Bounds on BeLiHe⁷⁺ (line, R = 1.5 bohr) carried over from other molecules

Two electrons move in the continuum around fixed nuclei: Be, He and Li lie on a line in that order, with spacing R, where R = 1.5. In atomic units Ĥ = h₁ + h₂ + 1/r₁₂, with h = −∇²/2 − 4/r_Be − 2/r_He − 3/r_Li. Energies omit the nuclear repulsion, 6/1.5 + 8/1.5 + 12/3 ≈ 13.333. The point group is C∞v, of whose rotations about the z axis only multiples of 45° are used to sort the states. How well do certified results for other charges and sizes bound the energy E of its lowest singlet and triplet, with no new integral?

Bounds are rounded outwards (lower ones down, upper ones up), with L/κ and its weighted sum rounded down and the cost of missing charge up. Percentages come from the printed numbers.

Let another molecule have the certified lower bound L, and fit on some of these centres when enlarged κ times. Scaling gives κT − ΣZ/r + 1/r₁₂ ≥ L/κ with its charges Z, where T is the kinetic energy. From a library of solved molecules of comparable charge and size, a linear program picks some, with weights w that use no more repulsion than Ĥ has (Σw ≤ 1), and leave a share t = 1 − Σwκ ≥ 0 of T. If charges totalling z are missing once w is rounded down, they and tT are bounded like a hydrogenic atom, which costs z²/t for singlets and 5z²/(8t) for triplets. Then E is at least Σ wL/κ less that cost. Each row names a molecule, its charges and the centres that it is put on, and κ is the first two centres' distance here over that in the molecule (rounded up if irrational).

singlets of diatomics | L | κ | Z at Be | Z at He | Z at Li | L/κ | w
N₂¹²⁺ (7, 7) on Be, He | −57.682 | 1.5/1.5 = 1 | 7 | 7 | 0 | −57.682 | 3/14
N₂¹²⁺ (7, 7) on Be, Li | −57.682 | 3/1.5 = 2 | 7 | 0 | 7 | −28.841 | 5/14
N₂¹²⁺ (7, 7) on He, Li | −57.682 | 1.5/1.5 = 1 | 0 | 7 | 7 | −57.682 | 1/14
weighted sum |  | 1 | 4 | 2 | 3 | −26.7810 | 9/14

No charge is missing, so E ≥ −26.7810.

singlets of up to three centres | L | κ | Z at Be | Z at He | Z at Li | L/κ | w
LiHe₂⁵⁺ (3, 2, 2) on Be, He, Li | −10.387 | 1.5/2 = 0.75 | 3 | 2 | 2 | −13.850 | 1/3
BeLiH⁶⁺ (4, 1, 3) on Be, He, Li | −17.008 | 1.5/1.5 = 1 | 4 | 1 | 3 | −17.008 | 1/3
BLiH⁷⁺ (5, 1, 3) on Be, He, Li | −25.371 | 1.5/1.5 = 1 | 5 | 1 | 3 | −25.371 | 1/6
B₃¹³⁺ (5, 5, 5) on Be, He, Li | −42.865 | 1.5/1 = 1.5 | 5 | 5 | 5 | −28.577 | 1/6
weighted sum |  | 1 | 4 | 2 | 3 | −19.2774 | 1

No charge is missing, so E ≥ −19.2774. From above, the library's best singlet trial function for this shape, that of BeHe₂⁶⁺ (4, 2, 2) on Be, He, Li, with κ = 1, has T ≤ 13.481, 1/r₁₂ ≤ 2.161 and Σ1/r ≥ 7.305 at Be, 1.383 at He and 0.676 at Li, so E ≤ 13.481 + (2.161 − 4·7.305 − 2·1.383 − 3·0.676) ≤ −18.372.

triplets of diatomics | L | κ | Z at Be | Z at He | Z at Li | L/κ | w
BeLi⁵⁺ (4, 3) on Be, He | −14.909 | 1.5/2.5 = 0.6 | 4 | 3 | 0 | −24.849 | 0.475
BeLi⁵⁺ (4, 3) on Li, He | −14.909 | 1.5/2.5 = 0.6 | 0 | 3 | 4 | −24.849 | 0.058
BLi⁶⁺ (5, 3) on Li, He | −19.815 | 1.5/2.5 = 0.6 | 0 | 3 | 5 | −33.025 | 0.133
N₂¹²⁺ (7, 7) on Be, Li | −57.681 | 3/1.5 = 2 | 7 | 0 | 7 | −28.841 | 0.3
weighted sum |  | 0.9996 | 4 | 1.998 | 2.997 | −26.2892 | 0.966

With z = 0.002 + 0.003 and t = 0.0004, E ≥ −26.2892 − 0.0391 = −26.3283.

triplets of up to three centres | L | κ | Z at Be | Z at He | Z at Li | L/κ | w
LiHeH⁴⁺ (3, 1, 2) on Be, He, Li | −8.536 | 1.5/2 = 0.75 | 3 | 1 | 2 | −11.382 | 1/13
LiHe₂⁵⁺ (3, 2, 2) on Be, He, Li | −10.024 | 1.5/2 = 0.75 | 3 | 2 | 2 | −13.366 | 3/13
Be₂Li⁹⁺ (4, 3, 4) on Be, He, Li | −23.803 | 1.5/1.25 = 1.2 | 4 | 3 | 4 | −19.836 | 5/13
BHeH⁶⁺ (5, 1, 2) on Be, He, Li | −18.204 | 1.5/1.5 = 1 | 5 | 1 | 2 | −18.204 | 1/13
BLiH⁷⁺ (5, 1, 3) on Be, He, Li | −20.699 | 1.5/1.5 = 1 | 5 | 1 | 3 | −20.699 | 3/13
weighted sum |  | 1 | 4 | 2 | 3 | −17.7663 | 1

No charge is missing, so E ≥ −17.7663. From above, the library's best triplet trial function for this shape, that of BeLiH⁶⁺ (4, 1, 3) on Be, He, Li, with κ = 1, has T ≤ 12.415, 1/r₁₂ ≤ 0.342 and Σ1/r ≥ 4.335 at Be, 1.370 at He and 3.300 at Li, so E ≤ 12.415 + (0.342 − 4·4.335 − 2·1.370 − 3·3.300) ≤ −17.223.

Solving this system directly shows the losses. In brackets is each bound's distance from the direct upper bound, relative to the ionization energy (the ion's ground energy, from a separate trial function, less this level's upper bound: −10.349 + 18.380 = 8.031 for ¹Σ⁺, −10.349 + 17.265 = 6.916 for ³Σ⁺):

spin | direct enclosure | direct, without electron repulsion | carried lower bounds | carried upper bound
singlet | [−18.3802524, −18.3802094] | −20.714 (29%) | −26.7810 (105%), −19.2774 (11%) | −18.372 (0.10%)
triplet | [−17.265187, −17.265065] | −17.643 (5.5%) | −26.3283 (131%), −17.7663 (7.2%) | −17.223 (0.61%)

The carried bounds alone put the triplet at least 0.6057 above the singlet.